Weighted clusters for the spin-1/2 Heisenberg model in a field on a 1/8-depleted square lattice, J = (0.3, 0.2, 1), h = 1.2

Spins 1/2 sit on an infinite square lattice with 1/8 of its sites removed. Its 2D cell has seven sites (A1, A2, B, C1 to C4), and C3(0,1) is C3 shifted by (0,1) cells. Each cell's twelve bonds form three symmetry classes:
class 1, J₁ = 0.3: A1–C1, A1–C2, A2–C3, A2–C4 (making three-site paths)
class 2, J₂ = 0.2: B–C1, B–C2, B–C3(0,1), B–C4(0,1) (making four-arm stars)
class 3, J₃ = 1: A1–C3, A1–C4(−1,0), A2–C1, A2–C2(1,0) (making three-site paths)
H = Σ J Sᵢ·Sⱼ − h Σ Sᶻᵢ counts each bond once, with h = 1.2 and ħ = 1. Bound the ground-state energy per site, e.

Bounds are rounded outwards (lower ones down, upper ones up), and the levels in the term-by-term sum down. Gaps and percentages come from the printed numbers.

Let c₁, c₂, c₃ be the means of ⟨S·S⟩ over each class and m(A), m(B), m(C) those of ⟨Sᶻ⟩ over each letter's sites. Then e = (6/35)c₁ + (4/35)c₂ + (4/7)c₃ − (12/35)m(A) − (6/35)m(B) − (24/35)m(C). Let each bond take the field (6/13)|J| from an A site, 1.5 |J| from a B site and 0.8 |J| from a C site. One bond splits by its total Sᶻ, with levels −0.075 ± √(0.15² + (33/650)²), −297/2600, 687/2600 in class 1; −0.05 ± √0.0149, −0.18, 0.28 in class 2; −0.25 ± √(0.5² + (11/65)²), −99/260, 229/260 in class 3. Term by term, e ≥ −(4/7) × 0.2334 − (4/7) × 0.18 − (4/7) × 0.7779 > −0.6808.

Any state bounds e from above. These repeat a unit along the given cell vectors, perhaps with commuting or disjoint gates on top, so that interval arithmetic can evaluate them on the infinite lattice.
optimized unit | repeated by | e ≤
seven unentangled spins | (1,0) (0,1) | −0.4536
seven spins with 12 commuting gates exp(−iθSᶻSᶻ), one a bond, in local axes | (1,0) (0,1) | −0.5211
one 14-site cluster | (1,1) (1,−1) | −0.5399
two 14-site clusters joined by four 4-site gates | (2,0) (0,2) | −0.5414

For Anderson's cluster bound, spread one cell's total couplings, 1.2 for c₁, 0.8 for c₂, 4 for c₃, −2.4 for m(A), −1.2 for m(B) and −4.8 for m(C), over the matching terms in a cluster, to make an operator W. Averaged over its symmetry copies, ⟨W⟩ = 7e in the ground state, so e ≥ λ/7 for its lowest eigenvalue λ. The weights can be tuned, and other terms added with weights that cancel over equivalent places, since neither changes that average. These are six of 50 clusters tried with tuned weights, each the best trade-off of bound and simplicity in its size range, except V, picked as a weaker contrast:
I, C1 with its three neighbours and two further sites: C1, A1, A2, B, C3, C2(1,0)
II, A1 with its four neighbours and three further sites: A1, C1, C2, B, C3, C4(−1,0), A2, A2(−1,0)
III, A1 with its four neighbours and five further sites: A1, C1, C2, B, C3, C4(−1,0), A2, A2(−1,0), B(0,−1), B(−1,−1)
IV, a square with its six neighbours and two further sites: A1, C1, A2, C3, B, B(0,−1), C2, C4, C2(1,0), C4(−1,0), A1(1,0), A2(−1,0)
V, an octagon with four of its twelve neighbours: A1, C3, B(0,−1), C2(0,−1), A2(−1,−1), C1(−1,−1), B(−1,−1), C4(−1,0), A2, A1(0,−1), A2(−1,0), A1(−1,−1)
VI, a square with its six neighbours and four further sites: A1, C1, A2, C3, B, B(0,−1), C2, C4, C2(1,0), C4(−1,0), A1(1,0), A2(−1,0), B(1,0), B(−1,−1)

The table has certified lower bounds on e, with the number of free weights in brackets. The gap is from a row's best bound to the best trial state's energy, relative to that energy's magnitude, 0.5414.
cluster | sites | bonds by class | equal weights | tuned weights | added pair terms | added three-site terms | gap | seconds
I | 6 | 2+1+3 | −0.5562 | −0.5479 (6) | −0.5478 (12) | −0.5478 (21) | 1.2% | 0.3
II | 8 | 4+2+4 | −0.5630 | −0.5451 (4) | −0.5451 (8) | −0.5451 (16) | 0.68% | 0.6
III | 10 | 4+4+4 | −0.5571 | −0.5441 (6) | −0.5439 (18) | −0.5438 (58) | 0.44% | 2
IV | 12 | 6+4+6 | −0.5553 | −0.5432 (8) | −0.5431 (32) | −0.5430 (138) | 0.30% | 6
V | 12 | 4+4+4 | −0.6603 | −0.5487 (1) | none free | none free | 1.3% | 2
VI | 14 | 6+6+6 | −0.5533 | −0.5430 (10) | −0.5427 (50) | not run | 0.24% | 21
On VI, tuned weights close 87% of the gap from −0.5533 and added pair terms 2.5%. The 10 sites of III beat the 12 of V by 0.0049.

Number the sites of II from 1 to 8. Each row's terms share its weight evenly.
for | terms | equal weight | mean in a ground state of that W | tuned weight
c₁ | 1–2, 1–3 | 0.6 | −0.133 | 0.75
c₁ | 5–7, 6–8 | 0.6 | −0.161 | 0.45
c₂ | 2–4, 3–4 | 0.8 | 0.019 | 0.8
c₃ | 1–5, 1–6 | 2 | −0.474 | 2.68
c₃ | 2–7, 3–8 | 2 | −0.693 | 1.32
m(A) | 1 | −0.8 | −0.282 | −1.34
m(A) | 7, 8 | −1.6 | −0.164 | −1.06
m(B) | 4 | −1.2 | 0.477 | −1.2
m(C) | 2, 3 | −2.4 | 0.180 | −2.41
m(C) | 5, 6 | −2.4 | 0.387 | −2.39
Equal weights let m(C) be 0.180 on site 2 but 0.387 on the equivalent site 5. Tuning gives these two terms the weights −1.21 and −1.20, and both means become 0.344 in a mixture of the tuned W's lowest states. For total Sᶻ = 0, 1, 2, 3, 4, W's lowest levels are −3.0072, −3.8152, −3.8160, −3.7515, −2.7000, and no other sector goes below the least of them. With these rounded weights, interval Cholesky factorization proves W ≥ −3.8160, so e ≥ −0.5452. The table's −0.5451 comes from a separate certificate, with the weights tuned to seven decimals.

The best lower bound is the table's entry for VI with added pair terms, whose certificate isn't printed. So −0.5427 ≤ e ≤ −0.5414. Diagonalizing 14 sites with periods (1,1) (1,−1) gives an uncertified −0.5426.

Retuning cluster IV, without added terms, at other values of h gives these bounds, beside some of its uncertified means:
h | e ≥ | m(A) | m(B) | m(C)
0.45 | −0.3837 | −0.17 | 0.33 | 0.32
0.7 | −0.4361 | −0.19 | 0.49 | 0.35
0.95 | −0.4895 | −0.19 | 0.49 | 0.35
1.45 | −0.5981 | −0.12 | 0.49 | 0.35
1.7 | −0.6709 | 0.15 | 0.49 | 0.40
2.2 | −0.8858 | 0.50 | 0.50 | 0.50
Used as a trial state at another h, the original ground state has energy e + (−(2/7)m(A) − (1/7)m(B) − (4/7)m(C))(h − 1.2), which can't be below that row's bound. Since e ≤ −0.5414, h = 1.45 gives (2/7)m(A) + (1/7)m(B) + (4/7)m(C) ≤ (−0.5981 + 0.5414)/(−0.25) ≤ 0.227 and h = 0.7 gives (2/7)m(A) + (1/7)m(B) + (4/7)m(C) ≥ (−0.4361 + 0.5414)/0.5 ≥ 0.210.